Density-matrix bounds for SnO⁻ as its bond stretches, (11e, 8o)

The bond length is set to r = 1.6, 1.9, 2.3, 2.8, 3.2, 3.8 and 4.8 Å. At each point H is the Coulomb Hamiltonian of 11 electrons in the 8 natural orbitals of a ²B₁ CASSCF/def2-SVP (core potential on Sn) solution, with 10 inner orbitals (5 a₁, 1 a₂, 2 b₁, 2 b₂) kept full. This finite model is defined by its integrals in double precision, and its lower bounds say nothing about the continuum.

Orbitals at 1.9 Å (C2v labels; main atomic weights):
1 (a₁): σ on O; O 2s 87%
2 (a₁): σ on Sn; Sn 5s 82%, Sn 5p 8%
3 (b₁): π; O 2p 80%, Sn 5p 20%
4 (a₁): σ; O 2p 73%, Sn 5p 22%
5 (b₂): π; O 2p 74%, Sn 5p 25%
6 (b₁): π*; Sn 5p 78%, O 2p 20%
7 (b₂): π*; Sn 5p 69%, O 2p 25%
8 (a₁): σ*; Sn 5p 51%, O 2p 16%, non-valence 18%

E(r) is H's lowest doublet eigenvalue, in millihartree (mEh) from −288.081 hartree. The correlation energy will mean its depth below Φ, the high-spin determinant of these orbitals with most weight in that state. How do the lower bounds hold up along this path, and what do they prove about its shape?

Energy bounds are rounded outwards (lower ones down, upper ones up). The gaps and percentages that follow come from the printed numbers.

⟨H⟩ is linear in the one- and two-electron density matrices (the moments), so its minimum under conditions that every state obeys is a lower bound, here certified in interval arithmetic. The minimizing moments are called the optimum. With annihilators a, occupations n = a†a and their total N, ⟨B†B⟩ ≥ 0 for any linear combination B of monomials aa (D), a†a† (Q) or a†a (G). For aaa (T1) or a†aa (T2), the three-electron terms cancel in ⟨B†B + BB†⟩ ≥ 0. With S_z = S = 1/2, the sum rules are ⟨X(N↑ − 6)⟩ = ⟨X(N↓ − 5)⟩ = ⟨XS₊⟩ = 0 for X = 1 or a†a.

Full CI gives the trial state Ψ (²B₁), which is numerically exact, so the gaps below are the lower bounds' own slack.
r | natural occupations | weight of Φ | correlation energy | E ≤
1.6 Å | 2.00 2.00 1.98 1.97 1.94 1.02 0.06 0.03 | 0.95 | 81.8 | −16.535
1.9 Å | 2.00 2.00 1.97 1.96 1.90 1.03 0.11 0.05 | 0.91 | 109 | −109.255
2.3 Å | 2.00 1.99 1.95 1.92 1.75 1.05 0.26 0.09 | 0.81 | 152 | −80.444
2.8 Å | 2.00 2.00 1.98 1.83 1.38 1.02 0.62 0.17 | 0.56 | 204 | −32.08
3.2 Å | 2.00 2.00 2.00 1.64 1.19 1.00 0.81 0.36 | 0.38 | 261 | −12.02
3.8 Å | 2.00 2.00 2.00 1.33 1.07 1.00 0.93 0.67 | 0.23 | 352 | −0.91
4.8 Å | 2.00 2.00 2.00 1.10 1.01 1.00 0.99 0.90 | 0.15 | 451 | 3.33
At 2.8 Å, 3.2 Å, 3.8 Å and 4.8 Å, Φ is a poor reference. It may lie well above the Hartree–Fock determinant, which would make the relative gaps there look smaller.

Lower bounds, with each gap as a share of the correlation energy:
r | DQ | DQG | DQG+T1 | DQG+T1+T2
1.6 Å | −337 (392%) | −20.73 (5.1%) | −19.63 (3.8%) | −16.842 (0.38%)
1.9 Å | −564 (417%) | −116.30 (6.5%) | −114.83 (5.1%) | −109.959 (0.65%)
2.3 Å | −734 (430%) | −92.80 (8.1%) | −90.99 (6.9%) | −82.388 (1.3%)
2.8 Å | −869 (410%) | −48.40 (8.0%) | −45.99 (6.8%) | −35.73 (1.8%)
3.2 Å | −971 (367%) | −28.92 (6.5%) | −26.12 (5.4%) | −18.54 (2.5%)
3.8 Å | −1057 (300%) | −16.40 (4.4%) | −13.93 (3.7%) | −10.41 (2.7%)
4.8 Å | −898 (200%) | −13.49 (3.7%) | −11.72 (3.3%) | −7.28 (2.4%)
mean seconds | 0.5 | 0.7 | 1.2 | 9.1

Next is the DQG optimum, uncertified. An eigenvalue is the least value of a condition's mean square over B with coefficients of norm 1 (– if above −10⁻⁵). At 2.8 Å, 3.2 Å and 3.8 Å another doublet is so close that the optimum may resemble a mixture of states.
r | DQG gap | largest difference from Ψ's occupations | T1 eigenvalue | T2 eigenvalue | gap closed by T1
1.6 Å | 4.195 | 0.0067 | −0.0020 | −0.0036 | 26%
1.9 Å | 7.045 | 0.016 | −0.0038 | −0.0082 | 21%
2.3 Å | 12.356 | 0.033 | −0.0085 | −0.021 | 15%
2.8 Å | 16.32 | 0.15 | −0.026 | −0.036 | 15%
3.2 Å | 16.90 | 0.13 | −0.034 | −0.057 | 17%
3.8 Å | 15.49 | 0.10 | −0.064 | −0.10 | 16%
4.8 Å | 16.82 | 0.069 | −0.067 | −0.11 | 11%

At 1.9 Å, Ψ has the leading weights |22222100⟩ 0.910, |22220120⟩ 0.028, |22121210⟩ 0.019 (digits are occupations of that point's natural orbitals, in order). The DQG optimum violates T2, for example on orbitals 4 [σ], 7 [π*] and 8 [σ*]. Take B₁ = a†₇↑a₈↓a₄↑ and B₂ = a†₇↓a₈↓a₄↓ (braces are anticommutators).
rounded mean of | Ψ | DQG
{B₁†, B₁} = n₄↑(1−n₇↑)n₈↓ + (1−n₄↑)n₇↑(1−n₈↓) = n₇↑ − n₄↑n₇↑ + n₄↑n₈↓ − n₇↑n₈↓ | 0.0101 | 0.0080
{B₂†, B₂} = n₄↓(1−n₇↓)n₈↓ + (1−n₄↓)n₇↓(1−n₈↓) | 0.0025 | −0.0002
{B₁†, B₂} = −[n₈↓ + (1−n₈↓)]a†₄↑a†₇↓a₇↑a₄↓ = −a†₄↑a†₇↓a₇↑a₄↓ | −0.0023 | −0.0058
The last column's −0.0002 for B₂ is already impossible, and the cross term makes it worse. For B = B₁ + 2B₂, ⟨B†B + BB†⟩ = 0.0080 − 4×0.0002 − 4×0.0058 = −0.0160, against 0.0109 in Ψ. Alone, this 2×2 block gives E ≥ −116.20, closing 1.4% of the gap.

That optimum also violates T1, for example on orbitals 2 [σ on Sn], 5 [π] and 7 [π*]. Take B₁ = a₅↓a₂↓a₂↑ and B₂ = a₇↓a₇↑a₅↓.
rounded mean of | Ψ | DQG
{B₁†, B₁} = n₂↑n₂↓n₅↓ + (1−n₂↑)(1−n₂↓)(1−n₅↓) = 1 − n₂↑ − n₂↓ − n₅↓ + n₂↑n₂↓ + n₂↑n₅↓ + n₂↓n₅↓ | 0.9471 | 0.9454
{B₂†, B₂} = n₅↓n₇↑n₇↓ + (1−n₅↓)(1−n₇↑)(1−n₇↓) | 0.0026 | 0.0013
{B₁†, B₂} = [n₅↓ + (1−n₅↓)]a†₂↑a†₂↓a₇↓a₇↑ = a†₂↑a†₂↓a₇↓a₇↑ | −0.0379 | −0.0528
In the last column the cross term's size exceeds the Cauchy–Schwarz limit √(0.9454×0.0013) = 0.0351. For B = B₁ + 13B₂, ⟨B†B + BB†⟩ = 0.9454 + 169×0.0013 − 26×0.0528 = −0.2077, against 0.4011 in Ψ. Alone, this 2×2 block gives E ≥ −116.28, closing 0.3% of the gap.

At 3.2 Å, where the DQG gap is largest in mEh, Ψ has the leading weights |22222100⟩ 0.383, |22220120⟩ 0.214, |22221110⟩ 0.159. The DQG optimum violates T2, for example on orbitals 4 [σ], 6 [Sn 5pπ] and 8 [σ*]. Take B₁ = a†₆↑a₄↓a₄↑ and B₂ = a†₆↓a₈↓a₄↓.
rounded mean of | Ψ | DQG
{B₁†, B₁} = n₄↑n₄↓(1−n₆↑) + (1−n₄↑)(1−n₄↓)n₆↑ = n₆↑ + n₄↑n₄↓ − n₄↑n₆↑ − n₄↓n₆↑ | 0.206 | 0.199
{B₂†, B₂} = n₄↓(1−n₆↓)n₈↓ + (1−n₄↓)n₆↓(1−n₈↓) | 0.060 | 0.016
{B₁†, B₂} = −[n₄↓ + (1−n₄↓)]a†₄↑a†₆↓a₈↓a₆↑ = −a†₄↑a†₆↓a₈↓a₆↑ | 0.109 | 0.088
In the last column the cross term's size exceeds the Cauchy–Schwarz limit √(0.199×0.016) = 0.056. For B = B₁ − 2B₂, ⟨B†B + BB†⟩ = 0.199 + 4×0.016 − 4×0.088 = −0.089, against 0.010 in Ψ. Alone, this 2×2 block gives E ≥ −28.82, closing 0.6% of the gap.

That optimum also violates T1, for example on orbitals 3 [O 2pπ] and 6 [Sn 5pπ]. For B = a₆↓a₆↑a₃↓, {B†, B} = n₃↓n₆↑n₆↓ + (1−n₃↓)(1−n₆↑)(1−n₆↓) = 1 − n₃↓ − n₆↑ − n₆↓ + n₃↓n₆↑ + n₃↓n₆↓ + n₆↑n₆↓ has the rounded mean 0.000 in Ψ, but −0.013 in that optimum. Alone, this inequality gives E ≥ −28.86, closing 0.4% of the gap.

At 4.8 Å, Ψ has the leading weights |22211111⟩ 0.163, |22222100⟩ 0.150, |22220120⟩ 0.143. The DQG optimum violates T1, for example on orbitals 4 [σ], 6 [Sn 5pπ] and 8 [σ*]. Take B₁ = a₆↓a₆↑a₄↑ and B₂ = a₈↑a₆↓a₆↑.
rounded mean of | Ψ | DQG
{B₁†, B₁} = n₄↑n₆↑n₆↓ + (1−n₄↑)(1−n₆↑)(1−n₆↓) = 1 − n₄↑ − n₆↑ − n₆↓ + n₄↑n₆↑ + n₄↑n₆↓ + n₆↑n₆↓ | 0.000 | 0.025
{B₂†, B₂} = n₆↑n₆↓n₈↑ + (1−n₆↑)(1−n₆↓)(1−n₈↑) | 0.000 | 0.007
{B₁†, B₂} = [n₆↑n₆↓ − (1−n₆↑)(1−n₆↓)]a†₄↑a₈↑ = −(1 − n₆↑ − n₆↓)a†₄↑a₈↑ | 0.000 | 0.052
In the last column the cross term's size exceeds the Cauchy–Schwarz limit √(0.025×0.007) = 0.013. For B = B₁ − B₂, ⟨B†B + BB†⟩ = 0.025 + 0.007 − 2×0.052 = −0.072, against 0.000 in Ψ. Alone, this 2×2 block, the better of two tried, gives E ≥ −13.46, closing 0.2% of the gap.

One point's lower bound and another's upper bound enclose E(4.8 Å) − E(1.9 Å), which the trial energies put at 112.585.
conditions | at least | at most | width over that
DQG | −13.49 − (−109.255) = 95.765 | 3.33 − (−116.30) = 119.63 | 21%
DQG+T1 | −11.72 − (−109.255) = 97.535 | 3.33 − (−114.83) = 118.16 | 18%
DQG+T1+T2 | −7.28 − (−109.255) = 101.975 | 3.33 − (−109.959) = 113.289 | 10%
DQG proves that 1.9 Å is the lowest of these points in this orbital space, whereas DQ cannot rule out 1.6 Å, 2.3 Å, 2.8 Å, 3.2 Å, 3.8 Å or 4.8 Å.